Barta bounds for the 5fπ level of OLi¹⁰⁺ at R = 2.5

An electron in ℝ³ has H = −½Δ − 8/r_A − 3/r_B in atomic units, with A and B fixed 2.5 apart. With ξ = (r_A+r_B)/2.5 and η = (r_B−r_A)/2.5, 5fπ is ρe^(iφ)f(ξ)g(η), in cylindrical ρ and φ, where f has one node and g has 2 nodes. We enclose its energy E without any integral.

Bounds are rounded outwards (lower ones down, upper ones up). Gaps come from the printed bounds.

For E = −(8/25)p², 2r_Ar_B(H−E) acts on fg as the sum of
X = −(ξ²−1)∂² − 4ξ∂ + p²(ξ²−1) − 27.5ξ and Y = −(1−η²)∂² + 4η∂ + p²(1−η²) − 12.5η.
X's second eigenvalue α and Y's third β grow with p and cancel at 5fπ, so α + β ≥ 0 at some p proves E ≥ −(8/25)p². Barta's inequality, applied between the nodes, keeps them within the ranges of Xf/f and Yg/g for trial functions with the right numbers of nodes. These ratios have poles unless Xf and Yg vanish at the nodes.

From below, take p = 2.76, t = (ξ−1)/(ξ+1) in [0,1), and f = (ξ+1)^(2.982) e^(−2.76ξ)h(t). Then Xf/f has the term (5.52×4.982 − 27.5)ξ ≥ 0.00064, and the rest is −22.4246 − 11.8743t − [t(1−t)²h″ + (2 − 7.076t − 5.964t²)h′]/h. Put h = (t−0.249)exp(∫v dt) with v ≈ 0.4689, which makes Xf vanish at 0.249. That makes the rest
−15.3303 − 1.1703t + 2.2984t² − 0.2199t³,
whose turning and end values are −15.3303 at t = 0, −15.4831 at 0.26 and −14.4220 at 1. Adding the ξ term's 0.00064, α ≥ −15.483.
Put g = (η−0.066)(η−0.747)exp(∫v dη) with v = ℓ + (η−0.066)(η−0.747)(−0.193), where ℓ ≈ 1.5709 + 0.4563η has the least degree that makes Yg vanish at 0.066 and 0.747. Then Yg/g = 7.6176 − 12.5η − 7.6176η² − (1−η²)(3.0511 + 1.5288η − 0.2267η² − 0.2367η³ + 0.0372η⁴) + 4η(1.5614 + 0.6132η − 0.193η²) − (−10.9285 − 7.7975η − 2.1389η² + 0.772η³), the last bracket coming from differentiating the factor (η−0.066)(η−0.747). That is
15.4951 + 0.0142η + 0.2518η² + 0.2215η³ − 0.2639η⁴ − 0.2367η⁵ + 0.0372η⁶,
whose turning and end values are 15.5212 at η = −1, 15.5102 at −0.85, 15.5154 at −0.57, 15.4948 at −0.03, 15.6077 at 0.75 and 15.5192 at 1. So β ≥ 15.494, α + β ≥ 0.011, and E ≥ −(8/25)(2.76)² ≥ −2.438. Here and below, coefficients are shown rounded, but each step and value uses the exact ones.

From above, take p = 2.735, and f = (ξ+1)^(3.027) e^(−2.735ξ)h(t). Then Xf/f has the term (5.47×5.027 − 27.5)ξ ≤ −0.00231, and the rest is −22.6117 − 12.1897t − [t(1−t)²h″ + (2 − 6.886t − 6.054t²)h′]/h. Put h = (t−0.252)exp(∫v dt) with v ≈ 0.4246, which makes Xf vanish at 0.252. That makes the rest
−15.5243 − 1.9081t + 2.0817t² − 0.1803t³,
whose turning and end values are −15.5243 at t = 0, −15.9807 at 0.49 and −15.5309 at 1. Adding the ξ term's −0.00231, α ≤ −15.526.
Put g = (η−0.063)(η−0.746)exp(∫v dη) with v = ℓ + (η−0.063)(η−0.746)(−0.183), where ℓ ≈ 1.5621 + 0.4532η has the least degree that makes Yg vanish at 0.063 and 0.746. Then Yg/g = 7.4802 − 12.5η − 7.4802η² − (1−η²)(3.0145 + 1.5019η − 0.2071η² − 0.2200η³ + 0.0335η⁴) + 4η(1.5535 + 0.6012η − 0.183η²) − (−10.9267 − 7.7135η − 2.1087η² + 0.732η³)
= 15.3924 − 0.0745η + 0.2550η² + 0.2580η³ − 0.2406η⁴ − 0.2200η⁵ + 0.0335η⁶,
whose turning and end values are 15.4768 at η = −1, 15.3875 at 0.13, 15.4669 at 0.77 and 15.4037 at 1. So β ≤ 15.477, α + β ≤ −0.049, and E ≤ −(8/25)(2.735)² ≤ −2.393.

At p = 2.76, α's floor −15.483 becomes −18.53 with the node 0.249 at 0.239 and −16.34 with the node 0.249 at 0.259. At p = 2.76, β's floor 15.494 becomes 13.86 with the node 0.066 at 0.016, 12.42 with the node 0.066 at 0.116, 8.13 with the node 0.747 at 0.697, 9.78 with the node 0.747 at 0.797 and 14.08 without the coefficient −0.193. Without (ξ+1)^(2.982), Xf/f would fall like −16.46ξ and give no bound.

Tuning p, the nodes and the polynomials in the two exponents, of the listed degrees in t and η, gives these bounds on E. It starts from a fit to the finite-difference results below. The slack is how far the floors lie under α and β at the true p.
degrees | lower | upper | gap/(−E) | slack under α, β | time
1, 2 | −2.49 | −2.37 | 4.9% | 0.07, 0.5 | 70 ms
1, 3 | −2.436 | −2.400 | 1.5% | 0.07, 0.02 | 80 ms
2, 4 | −2.4294 | −2.4261 | 0.14% | 0.01, 0.006 | 70 ms
2, 5 | −2.4290 | −2.4268 | 0.091% | 0.01, 0.002 | 70 ms
3, 6 | −2.42756 | −2.42742 | 0.0058% | 0.0001, 0.0002 | 70 ms
4, 8 | −2.4275352 | −2.4275279 | 0.00030% | 3×10⁻⁵, 1×10⁻⁵ | 90 ms

Finite differences, uncertified, give E ≈ −2.42753 and α = −β ≈ −15.51, with f vanishing at t ≈ 0.250 and g vanishing at η ≈ 0.064 and 0.746.